Casimir bounds for Cu₁₆ as a polyhedron of 12 quadrilaterals and 1 hexagon

All 16 sites are Cu²⁺ (s = 1/2). H = Σ J Sᵢ·Sⱼ over 27 bonds (model values, cm⁻¹):
J = 40 on 7–8, 7–12, 8–9, 9–10, 10–11, 11–12
J = 10 on the path 1–2–…–7, 1–6, 1–12, 2–11, 3–10, 4–9, 5–8, 8–15, 8–16, 10–13, 10–16, 12–13, 12–15, 13–14, 14–15, 14–16
Bound E₀, the lowest of its 65,536 energies, by splitting H into solvable pieces.

Bounds are rounded outwards (lower ones down, upper ones up). Gaps, the slack and its shares come from the printed numbers.

If H is a sum of pieces, E₀ is at least the sum of their lowest eigenvalues. S(A) sums the spins on the sites A, so S(A)² = Σ s(s+1) + 2Σ Sᵢ·Sⱼ. Two such spins of sizes a and b, coupled to c (written a ⊗ b → c), have S(A)·S(B) = [c(c+1) − a(a+1) − b(b+1)]/2. Images are under the 6 symmetries generated by (1 3)(4 6)(7 9)(10 12)(15 16) and (2 6)(3 5)(7 11)(8 10)(13 15).

Minimizing each bond, E₀ ≥ −21×10×(1/2)×(1/2 + 1) − 6×40×(1/2)×(1/2 + 1) = −337.5. That would need S₈·S(5,7,9,15,16) = −5×0.75 = −3.75, below its minimum −1.75.

A star is a site with some of its neighbours. A linear program shares the couplings among stars:
  10 S₈·S(5,7,9,15,16) ≥ −10×(1/2)×(5/2 + 1) = −17.5; likewise S₁₀·S(3,9,11,13,16) and S₁₂·S(1,7,11,13,15)
  10 S₂·S(1,3,11) ≥ −10×(1/2)×(3/2 + 1) = −12.5; likewise S₄·S(3,5,9) and S₆·S(1,5,7)
  10 S₁₄·S(13,15,16) ≥ −10×(1/2)×(3/2 + 1) = −12.5
  30 S₇·S(8,12) ≥ −30×(1/2)×(1 + 1) = −30; likewise S₉·S(8,10) and S₁₁·S(10,12)
Pairs in several pieces get their full J: 30 + 10 = 40 on 7–8 (and pairs equivalent by symmetry). So E₀ ≥ −3×17.5 − 3×12.5 − 12.5 − 3×30 = −192.5. Bicliques such as S(1,7)·S(6,12) gain nothing.

Any state's mean energy bounds E₀ from above. A collinear state with 2, 4, 6, 8, 10, 12, 14 down satisfies every bond and gives −6×10 − 21×2.5 = −112.5. In a coupled state Sᵢ acts as gᵢS(A) (projection theorem), with g = 1 at first. Joining A to B adds the energy K times the product S(A)·S(B), where K = Σ J gᵢgⱼ over the bonds between them:
  Align S(1,3,5) to 3/2: g = 1/3.
  Align S(2,4,6) to 3/2: g = 1/3.
  Align S(8,12) to 1: g = 1/2.
  Align S(9,11) to 1: g = 1/2.
  Align S(13,15,16) to 3/2: g = 1/3.
  S(13,15,16) with S₁₄, 3/2 ⊗ 1/2 → 1: product (2 − 3.75 − 0.75)/2 = −1.25, K = 3×10×(1/3) = 10, energy −12.5; g scales by (3.75 − 1.25)/2 = 5/4 and −1/4.
  S(9,11) with S(13,14,15,16), 1 ⊗ 1 → 2: product (6 − 2 − 2)/2 = 1, K = 0, energy 0; g scales by 1/2 and 1/2.
  S(9,11,13,14,15,16) with S₁₀, 2 ⊗ 1/2 → 3/2: product (3.75 − 6 − 0.75)/2 = −1.5, K = 2×40×(1/4) + 2×10×(5/24) = 145/6, energy −36.25; g scales by (6 − 1.5)/3.75 = 6/5 and −1/5.
  S₇ with S(9,10,11,13,14,15,16), 1/2 ⊗ 3/2 → 2: product (6 − 0.75 − 3.75)/2 = 0.75, K = 0, energy 0; g scales by (0.75 + 0.75)/6 = 1/4 and 3/4.
  S(7,9,10,11,13,14,15,16) with S(8,12), 2 ⊗ 1 → 1: product (2 − 6 − 2)/2 = −3, K = 2×40×(1/4)×(1/2) + 2×40×(9/40)×(1/2) + 4×10×(3/16)×(1/2) = 22.75, energy −68.25; g scales by (6 − 3)/2 = 3/2 and −1/2.
  S(1,3,5) with S(7…16), 3/2 ⊗ 1 → 5/2: product (8.75 − 3.75 − 2)/2 = 1.5, K = 2×10×(−1/4)×(1/3) + 10×(−9/40)×(1/3) = −29/12, energy −3.625; g scales by (3.75 + 1.5)/8.75 = 3/5 and 2/5.
  S(1,3,5,7…16) with S(2,4,6), 5/2 ⊗ 3/2 → 1: product (2 − 8.75 − 3.75)/2 = −5.25, K = 6×10×(1/5)×(1/3) + 10×(3/20)×(1/3) + 2×10×(27/200)×(1/3) = 5.4, energy −28.35.
So E₀ ≤ −12.5 − 36.25 − 68.25 − 3.625 − 28.35 = −148.975, with S = 1.

method | certified E₀ | relative gap to −166.68
27 bonds | ≥ −337.50 | 102%
+ 130 stars | ≥ −192.50 | 15%
+ 12 bicliques | ≥ −192.50 | 15%
+ mixtures of S(A)², S(B)², S(A)·S(B) on pairs, ≤ 6 connected sites, stars or bicliques (0.4 s) | ≥ −192.50 | 15%
SDP, ⟨O†O⟩ ≥ 0 for O linear in the spins (30 moments, <0.1 s) | ≥ −337.51 | 102%
SDP, O quadratic (1015 moments, 2 s) | ≥ −168.67 | 1.2%
collinear | ≤ −112.50 | 33%
coupled | ≤ −148.97 | 11%
matrix-product state (80 multiplets kept, S = 1, 2 s) | ≤ −166.68 | 0

Uncertified ⟨Sᵢ·Sⱼ⟩, averaged over images, in the matrix-product state (coupled state in brackets): −0.426 (−0.350) on 1–2, −0.208 (−0.121) on 1–12, −0.237 (−0.245) on 2–11, −0.425 (−0.363) on 7–8, −0.225 (−0.292) on 8–15, −0.408 (−0.417) on 13–14. The last split's slack, −166.68 + 192.5 = 25.82, divides among its pieces by how far their means in that state (from unrounded correlations) exceed their minima:
piece | mean | minimum | share with images
30 S₇·S(8,12) | −25.5 | −30 | 52%
10 S₈·S(5,7,9,15,16) | −15.1 | −17.5 | 28%
10 S₂·S(1,3,11) | −10.9 | −12.5 | 19%
10 S₁₄·S(13,15,16) | −12.23 | −12.5 | 1%